The vertical singlet–triplet gap of chlorobenzene, by partitioning

Chlorobenzene, C₆H₅Cl, is the planar ring C(Cl)–CH–CH–CH–CH–CH, numbered 1 to 6 in that order, with Cl7 on C1. The ring atoms lie on a circle in the yz plane, with z pointing from its centre to C1 and numbers increasing from +z towards +y, and outside bonds are radial. Its bonds, and their symmetric copies, are C1–C2 = 1.40, C2–C3 = 1.40, C3–C4 = 1.40, C1–Cl7 = 1.75 and C–H = 1.09 Å. Ĥ is the Coulomb Hamiltonian of 8 π electrons (50 more are frozen) in 7 orbitals: π₁² π₂² π₃² π₄² of Hartree–Fock (RHF) in cc-pVDZ, and the 3 virtual π combinations closest to the STO-3G space. Its rounded integrals define a finite-basis problem, not the continuum one. Energies are in mEh, with totals counted from E(RHF) = −689.641 Eh. The Fock levels are π₁ −540 (26% each on C1 and Cl7), π₂ −467 (58% on Cl7), π₃ −349, π₄ −335 (29% on C4), π₅ 219, π₆ 224 and π₇ 445. Percentages are uncertified weights of orbitals on atoms and, below, of vectors in excitations i → a of the RHF determinant (only the largest are listed). The active orbitals are then relaxed to minimize the mean energy of the two states below (CASSCF), and keep their names.

Bound G = E(triplet) − E(singlet) between the lowest states of each spin in these orbitals (labels in C₂v), from growing sets of perturbatively selected configurations. Bounds are rounded outwards. Widths are taken from the printed bounds; other table entries, intermediate steps and diagnostics use unrounded values.

As an exception, the bounds on G come from the printed bounds on the two energies. The Ritz bound U is rounded up.

Each set starts from the heaviest configuration in its spin's lowest state, as found by an untimed diagonalization. The kept configurations give a Ritz bound U, with residual r. Replacing Ĥ's block among the others by anything smaller gives a lower bound, as a small Schur complement. Two choices are a flat floor q, and a scaled diagonal U + κ(D − U), with D each configuration's mean energy. The best q and κ are found from that whole block, and proved by Cholesky factorizations. For small r, the scaled bound is usually about U − e₂/κ, where e₂ = Σr²/(D − U) is the second-order correction.

The singlet (260 ¹A₁ states) starts from RHF's occupations. Its largest second-order terms are 16.3 (π₃ π₄ → π₅ π₆), 11.1 (π₃² → π₆²) and 8.69 (π₄² → π₅²). With a residual norm of 220.24 and q = 226, the flat bound is 114.09 − √(111.91² + 220.24²) ≈ −133.0.
kept | ms | U | ‖r‖ | q | flat bound | e₂ | κ | scaled bound | state that limits κ
1 | 29 | 2.2 | 220 | 226 | −133.0 | 68.0 | 0.33 | −127.8 | 14% π₄² → π₅²
4 | 38 | −23.0 | 193 | 235 | −134.5 | 41.5 | 0.37 | −115.4 | 24% π₄² → π₅²
11 | 36 | −47.4 | 155 | 235 | −127.3 | 22.8 | 0.47 | −95.3 | 8.2% π₃² π₄² → π₅² π₆²
28 | 29 | −63.5 | 99.0 | 245 | −99.9 | 6.87 | 0.56 | −76.7 | 8.2% π₁ π₂ → π₅²
60 | 41 | −69.9 | 52.5 | 247 | −81.6 | 1.58 | 0.62 | −72.8 | 6.5% π₁ π₂ π₄ → π₆² π₇
117 | 50 | −71.48 | 26.6 | 290 | −74.28 | 0.394 | 0.67 | −72.14 | 15% π₁ π₂ π₄ → π₅ π₆²
With 60 kept, the scaled bound is 0.85 under the uncertified −71.949, and the flat one 9.7. Plain U − e₂ is no bound: with 1 kept it gives −65.8, above that −71.949.

The triplet (290 ³A₁ states) starts from π₄ → π₅. Left outside is a state that is 85% π₃ → π₆, too low for a useful κ. With a residual norm of 225.57 and q = 90, the flat bound is 135.94 − √(45.94² + 225.57²) ≈ −94.3.
kept | ms | U | ‖r‖ | q | flat bound | e₂ | κ | scaled bound | state that limits κ
1 | 26 | 181.9 | 226 | 90 | −94.3 | – | – | – | 85% π₃ → π₆
6 | 38 | 151.8 | 227 | 228 | −43.1 | 79.8 | 0.19 | −23.1 | 31% π₃ π₄ → π₅ π₆
13 | 44 | 108.1 | 176 | 238 | −22.3 | 31.2 | 0.28 | 20.9 | 33% π₃ π₄ → π₅ π₆
31 | 42 | 94.2 | 145 | 240 | −11.4 | 21.3 | 0.31 | 28.9 | 33% π₃ π₄ → π₅ π₆
74 | 56 | 74.8 | 91.0 | 392 | 43.7 | 6.31 | 0.58 | 62.6 | 38% π₄ → π₇
130 | 78 | 68.1 | 38.4 | 415 | 62.1 | 0.922 | 0.66 | 66.4 | 30% π₄ → π₇
With 74 kept, the scaled bound is 4.3 under the uncertified 66.937, and the flat one 23. Plain U − e₂ is no bound: with 6 kept it gives 72.0, above that 66.937. Ignoring the signs outside the kept 74, as Gershgorin's discs do, would cut κ from 0.58 to −0.19.

Factorizations show that no other symmetry of either spin in this space falls below its bound. Row by row, with the better lower bound, G lies in [−96.5, 309.7], [−0.1, 267.2], [68.3, 203.4], [92.4, 170.9], [132.5, 147.6] and [137.88, 140.24]. The last is [3.751, 3.817] eV, with a width of 1.7% of the uncertified |G| = 138.9 mEh. In this space the singlet is lower, as row 3 is the first to show.